Order of two Bloch levels at Γ in a simple cubic lattice with space group Pa3̄

A particle in the infinite continuum has H = −∇² + V, with

V = −0.3 C₁
C₁ = cos(2x + y) − cos(2x − y) + cyclic

Lengths are in units of a/2π and energies of (2πħ/a)²/2m, for a cube of side a. Reciprocal vectors G = (h, j, l) have integer entries, and |G|² = h² + j² + l².

At Bloch vector k = (0, 0, 0), sector A is even under (x, y, z) → (x + π, y, −z + π), and odd under (−x + π, y + π, z) and (x + π, −y + π, −z). Sector B is even under (x + π, y, −z + π), and odd under (−x + π, y + π, z) and (−x + π, −y, z + π). Bound their lowest levels, E_A and E_B, and Δ = E_B − E_A. “+ cyclic” adds the two images, under x → y → z → x, of all the terms before it in its sum.

Bounds are rounded outwards (lower ones down, upper ones up). Percentages, and bounds on Δ for this V, come from the printed numbers.

Term by term V ≥ −(0.3×6) = −1.8, and subdividing the cell proves V ≥ v = −1.39.

Sector A has symmetrized waves of kinetic energy 1, 2, 2, …, of which twelve are needed.

function | kinetic energy t | mean square
f₁ = cos y | 1 | 1/2
f₂ = sin y sin z | 2 | 1/4
f₃ = sin x sin y cos z | 3 | 1/8
f₄ = sin 2x sin z | 5 | 1/4
f₅ = cos y cos 2z | 5 | 1/4
f₆ = sin x cos y sin 2z | 6 | 1/8
f₇ = sin 2x sin 2y | 8 | 1/4
f₈ = sin 2x cos 2y sin z | 9 | 1/8
f₉ = cos 3y | 9 | 1/2
f₁₀ = sin 3y sin z | 10 | 1/4
f₁₁ = sin x sin y cos 3z | 11 | 1/8
f₁₂ = cos 3y cos 2z | 13 | 1/4

C₁f₁ = −f₂ − 2 f₆ − f₇ − f₁₀
Vf₁ = 0.3 f₂ + 0.6 f₆ + 0.3 f₇ + 0.3 f₁₀
C₁f₂ = −(1/2) f₁ − f₃ − f₄ + (1/2) f₅ + f₈ + (1/2) f₉ + f₁₁ − (1/2) f₁₂
Vf₂ = 0.15 f₁ + 0.3 f₃ + 0.3 f₄ − 0.15 f₅ − 0.3 f₈ − 0.15 f₉ − 0.3 f₁₁ + 0.15 f₁₂

So f₁ has energy θ = 1, and squared couplings (after normalization) w₂ = 0.3²/2 = 0.045, w₆ = 0.6²/4 = 0.09, w₇ = 0.3²/2 = 0.045 and w₁₀ = 0.3²/2 = 0.045. Orthogonal to f₁ and f₂, H ≥ t + v ≥ 2 − 1.39 = 0.61. So E = 0.609 is a lower bound if the Schur complement of H − E on f₁ and f₂ is nonnegative. Each other function lowers that by at most the product of its couplings over t + v − E, which leaves 1/2 × [[a, b], [b, c]], with
a = 0.391 − 0.09/4.001 − 0.045/6.001 − 0.045/8.001 ≥ 0.3553
c = 0.6955 − 0.0225/1.001 − 0.05625/3.001 − 0.045/7.001 − 0.0225/9.001 − 0.01125/11.001 ≥ 0.6443
b = 0.15
As a > 0 and ac ≥ b², E_A ≥ 0.609. From above, f₁ + u f₂ has energy (1 + 0.3 u + u²)/(1 + 0.5 u²), and u = −0.29 gives E_A ≤ 0.957.

Sector B starts at t = 1, 2, 3, …, of which twelve are needed.

function | t | mean square
g₁ = sin y | 1 | 1/2
g₂ = cos y sin z | 2 | 1/4
g₃ = sin x cos y cos z | 3 | 1/8
g₄ = sin 2x | 4 | 1/2
g₅ = sin y cos 2z | 5 | 1/4
g₆ = sin x sin y sin 2z | 6 | 1/8
g₇ = sin 2x cos 2y | 8 | 1/4
g₈ = sin 2x sin 2y sin z | 9 | 1/8
g₉ = sin 3y | 9 | 1/2
g₁₀ = cos 3y sin z | 10 | 1/4
g₁₁ = sin x cos y cos 3z | 11 | 1/8
g₁₂ = sin 3y cos 2z | 13 | 1/4

C₁g₁ = −g₂ − g₄ − 2 g₆ + g₇ + g₁₀
Vg₁ = 0.3 g₂ + 0.3 g₄ + 0.6 g₆ − 0.3 g₇ − 0.3 g₁₀
C₁g₂ = −(1/2) g₁ − g₃ + (1/2) g₅ − g₈ − (1/2) g₉ + g₁₁ + (1/2) g₁₂
Vg₂ = 0.15 g₁ + 0.3 g₃ − 0.15 g₅ + 0.3 g₈ + 0.15 g₉ − 0.3 g₁₁ − 0.15 g₁₂

Here θ = 1, and w₂ = 0.3²/2 = 0.045, w₄ = 0.3² = 0.09, w₆ = 0.6²/4 = 0.09, w₇ = 0.3²/2 = 0.045 and w₁₀ = 0.3²/2 = 0.045. Keeping g₁ and g₂, with E = 0.867 below 3 − 1.39:
a = 0.133 − 0.09/1.743 − 0.09/3.743 − 0.045/5.743 − 0.045/7.743 ≥ 0.0436
c = 0.5665 − 0.0225/0.743 − 0.01125/2.743 − 0.045/6.743 − 0.0225/8.743 − 0.01125/10.743 ≥ 0.5218
b = 0.15
As a > 0 and ac ≥ b², E_B ≥ 0.867. From above, g₁ + u g₂ has energy (1 + 0.3 u + u²)/(1 + 0.5 u²), and u = −0.29 gives E_B ≤ 0.957.

So far −0.09 ≤ Δ ≤ 0.348, which leaves the order open. Now let P project on a sector's n functions of least kinetic energy, listed above or not. Ritz's upper bound ignores the rest. Schur's lower bound keeps the couplings to them, but lowers V to −1.39 among them. Aronszajn's lowers W = V + 1.39 ≥ 0 to WP(PWP)⁻¹PW, and also bounds the second level, which Temple's inequality needs.

sector | n | Ritz (upper) | Schur | Aronszajn | Temple | (upper − best lower)/splitting | time
A | 1 | 1.00 | 0.51 | 0.54 | no bound | 1692% | 4 ms
A | 3 | 0.957 | 0.914 | 0.916 | 0.615 | 151% | 4 ms
A | 7 | 0.955 | 0.916 | 0.917 | 0.757 | 140% | 4 ms
A | 19 | 0.92560 | 0.92509 | 0.92510 | 0.92047 | 1.8% | 5 ms
A | 43 | 0.925181 | 0.925155 | 0.925155 | 0.924692 | 0.096% | 9 ms
A | 100 | 0.92515708 | 0.92515705 | 0.92515705 | 0.92515639 | 0.00011% | 23 ms
B | 1 | 1.00 | 0.50 | 0.53 | −19.13 | 1729% | 4 ms
B | 3 | 0.956 | 0.868 | 0.873 | 0.688 | 305% | 4 ms
B | 7 | 0.928 | 0.889 | 0.890 | 0.750 | 140% | 4 ms
B | 16 | 0.9034 | 0.8970 | 0.8971 | 0.8567 | 23% | 5 ms
B | 38 | 0.897995 | 0.897967 | 0.897968 | 0.897538 | 0.099% | 8 ms
B | 86 | 0.89796969 | 0.89796958 | 0.89796958 | 0.89796693 | 0.00040% | 18 ms

Hence −0.02718750 ≤ Δ ≤ −0.02718736, and B is lower. Among all the levels at this k (uncertified), E_A is shared by bands 5 to 7 and E_B is shared by bands 2 to 4.

First-order perturbation theory gives Δ = 0, missing the splitting. Second order gives 1 − 0.045/1 − 0.09/5 − 0.045/7 − 0.045/9 ≈ 0.92557 for A, which is provably too high, by about 1.5% of |Δ|. For B it gives 1 − 0.045/1 − 0.09/3 − 0.09/5 − 0.045/7 − 0.045/9 ≈ 0.89557, which is provably too low, by about 8.8% of |Δ|.

With λV in place of V, the two unrounded second-order sums predict Δ ≈ −0.03 λ².

λ | predicted | certified Δ
−1 | −0.0300 | [−0.0272, −0.0271]
0.25 | −0.00188 | [−0.00187, −0.00186]
0.5 | −0.00750 | [−0.00732, −0.00731]
1 | −0.0300 | [−0.0272, −0.0271]
2 | −0.120 | [−0.0819, −0.0818]
4 | −0.480 | [−0.125, −0.124]